Intermediate Hamiltonians for the Haken exciton potential

In the continuum in three dimensions, H = −½∇² + V(r) in atomic units, with V(r) = −(1 + 0.5(e^(−0.5r) + e^(−r)))/r. Bound the lowest level E with ℓ = 0 and with ℓ = 1, by splitting off a solvable Coulomb Hamiltonian H₀ and projecting the rest on N functions. Errors, in brackets, are relative to the binding energy.

Bounds are rounded outwards (lower ones down, upper ones up), and the Sturmians' κ and Z in the safe direction. Errors come from the printed numbers.

Write H = H₀ + W with W > 0. By Cauchy–Schwarz, W ≥ Σ|i⟩(B⁻¹)ᵢⱼ⟨j| for any N functions, where Bᵢⱼ = ⟨i|1/W|j⟩. Bazley takes H₀'s lowest eigenstates, so the levels are bounded below by those of an N×N matrix, but capped at the first level of H₀ that is left out. Ritz's upper bound uses ⟨i|W|j⟩ in place of B⁻¹. Integrals and eigenvalues are enclosed in interval arithmetic, and errors are measured from the middle of a validated node count's interval. The tables give that matrix's lowest eigenvalue, the cap, and the resulting bounds.

For ℓ = 0, −1.43320314 < E < −1.43320312, and the next level is between −0.20965 and −0.20964. The base potential −2/r leaves W = (1 − 0.5e^(−0.5r) − 0.5e^(−r))/r. H₀'s levels begin −2, −0.5 and −2/9, and its first two reduced radial functions are r e^(−2r) and (1 − r)r e^(−r). In the first, ⟨1/W⟩ ≈ 1.795096, whose inverse 0.557073 replaces ⟨W⟩ = 1154/2025 ≈ 0.569877. For N = 2, with normalized functions, B ≈ [[1.795096, −0.1960714], [−0.1960714, 3.516163]] and B⁻¹ ≈ [[0.560487, 0.0312544], [0.0312544, 0.286144]].
N | matrix's lowest | cap | lower | Ritz | lower, next level
1 | −1.44293 | −0.5 | −1.4430 (0.68%) | −1.4301 (0.22%) | −0.500 (138%)
2 | −1.44031 | −2/9 | −1.4404 (0.50%) | −1.4317 (0.10%) | −0.223 (6.4%)
3 | −1.43974 | −1/8 | −1.4398 (0.46%) | −1.4319 (0.091%) | −0.2136 (1.9%)
4 | −1.43952 | −0.08 | −1.4396 (0.45%) | −1.4320 (0.084%) | −0.2133 (1.7%)
6 | −1.43935 | −2/49 | −1.4394 (0.43%) | −1.4321 (0.077%) | −0.2130 (1.6%)

Bound Coulomb states are not complete, but the Sturmians Sₙ, which are r e^(−κr) times Laguerre polynomials orthonormal in the weight 1/r, are. With a base −Z/r, they make H₀ + ½κ² diagonal, with entries κ(n + 1) − Z for n = 0, 1, …. Projecting W on Sₙ/r then proves E ≥ −½κ² if that diagonal plus B⁻¹ is positive, and no omitted entry is negative. Any Z ≥ 2 keeps W positive, and Z is taken about as large as the omitted entries allow. The Ritz column uses its own κ, at which −½κ² is its result. For N = 1, κ = 1.6951 and Z = 3.3 give the entries −1.6049 and 0.0902, and B⁻¹ ≈ 1.604924 lifts the first to 0.000024. For N = 2, κ = 1.693107 and Z = 5 give the entries −3.306893, −1.613786 and 0.079321. Then B ≈ [[0.3017611, 0.01453523], [0.01453523, 0.2882475]], and the sum [[0.0150555, −0.167513], [−0.167513, 1.86390]] has determinant 1.3×10⁻⁶.
N | κ | Z | lower | Sturmian Ritz | time
1 | 1.6951 | 3.3 | −1.4367 (0.24%) | −1.402 (2.2%) | 60 ms
2 | 1.693107 | 5 | −1.43331 (0.0075%) | −1.4314 (0.13%) | 0.2 s
3 | 1.6930493 | 6.7 | −1.4332080 (0.00034%) | −1.43308 (0.0086%) | 0.2 s
From below, one Sturmian beats the best result with six bound states.

For ℓ = 1, −0.17876021 < E < −0.17876020, and the next level is between −0.067113 and −0.067112. With the base −2/r, H₀'s levels begin −0.5, −2/9 and −1/8, and its first two reduced radial functions are r²e^(−r) and (1 − r/3)r²e^(−2r/3). In the first, ⟨1/W⟩ ≈ 3.103635, whose inverse 0.322203 replaces ⟨W⟩ = 35257/101250 ≈ 0.348217. For N = 2, with normalized functions, B ≈ [[3.10364, −0.750745], [−0.750745, 6.46607]] and B⁻¹ ≈ [[0.331513, 0.0384904], [0.0384904, 0.159122]].
N | matrix's lowest | cap | lower | Ritz | lower, next level
1 | −0.177797 | −2/9 | −0.223 (25%) | −0.151 (16%) | −0.223 (232%)
2 | −0.18105 | −1/8 | −0.1811 (1.3%) | −0.1762 (1.4%) | −0.1250 (86%)
3 | −0.18089 | −0.08 | −0.1809 (1.2%) | −0.1770 (0.98%) | −0.0800 (19%)
4 | −0.18079 | −1/18 | −0.1808 (1.1%) | −0.1772 (0.87%) | −0.06768 (0.85%)
6 | −0.18070 | −1/32 | −0.1807 (1.1%) | −0.1774 (0.76%) | −0.06768 (0.85%)
The cap sets the lower bound on E at N = 1.

The deeper base −4.8/r, tuned for N = 6, has the levels −2.88, −1.28 and −0.72. In its lowest state, ⟨1/W⟩ ≈ 0.310214, whose inverse 3.22358 replaces ⟨W⟩ ≈ 3.87489. For N = 2, with normalized functions, B ≈ [[0.310214, −0.0977184], [−0.0977184, 0.716160]] and B⁻¹ ≈ [[3.36836, 0.459605], [0.459605, 1.45905]].
N | matrix's lowest | cap | lower | Ritz | lower, next level
1 | 0.3436 | −1.28 | −1.28 (616%) | 1.00 (659%) | −1.28 (1810%)
2 | −0.1512 | −0.72 | −0.720 (303%) | −0.133 (26%) | −0.720 (973%)
3 | −0.179136 | −0.4608 | −0.461 (158%) | −0.1753 (1.9%) | −0.461 (587%)
4 | −0.17998 | −0.32 | −0.320 (79%) | −0.1774 (0.76%) | −0.320 (377%)
6 | −0.17998 | −0.18 | −0.1800 (0.69%) | −0.1774 (0.76%) | −0.180 (168%)
The cap sets the lower bound on E at N = 1, 2, 3, 4 and 6.

With Sturmians, the entries are κ(n + 2) − Z. For N = 1, κ = 0.667 and Z = 2 give the entries −0.666 and 0.001, and B⁻¹ ≈ 0.770143 lifts the first to 0.10. For N = 2, κ = 0.5994 and Z = 2.39 give the entries −1.1912, −0.5918 and 0.0076. Then B ≈ [[0.8308272, 0.08566277], [0.08566277, 0.8352395]], and the sum [[0.0252835, −0.124763], [−0.124763, 0.618257]] has determinant 0.000066.
N | κ | Z | lower | Sturmian Ritz | time
1 | 0.667 | 2 | −0.223 (25%) | −0.168 (6.0%) | 60 ms
2 | 0.5994 | 2.39 | −0.17965 (0.50%) | −0.1757 (1.7%) | 0.1 s
3 | 0.59819 | 2.99 | −0.17892 (0.089%) | −0.17784 (0.51%) | 0.2 s
4 | 0.59801 | 3.5 | −0.178808 (0.027%) | −0.17849 (0.15%) | 0.3 s
6 | 0.5979356 | 4.7 | −0.1787635 (0.0018%) | −0.178732 (0.016%) | 0.8 s
From below, two Sturmians beat the best result with six bound states.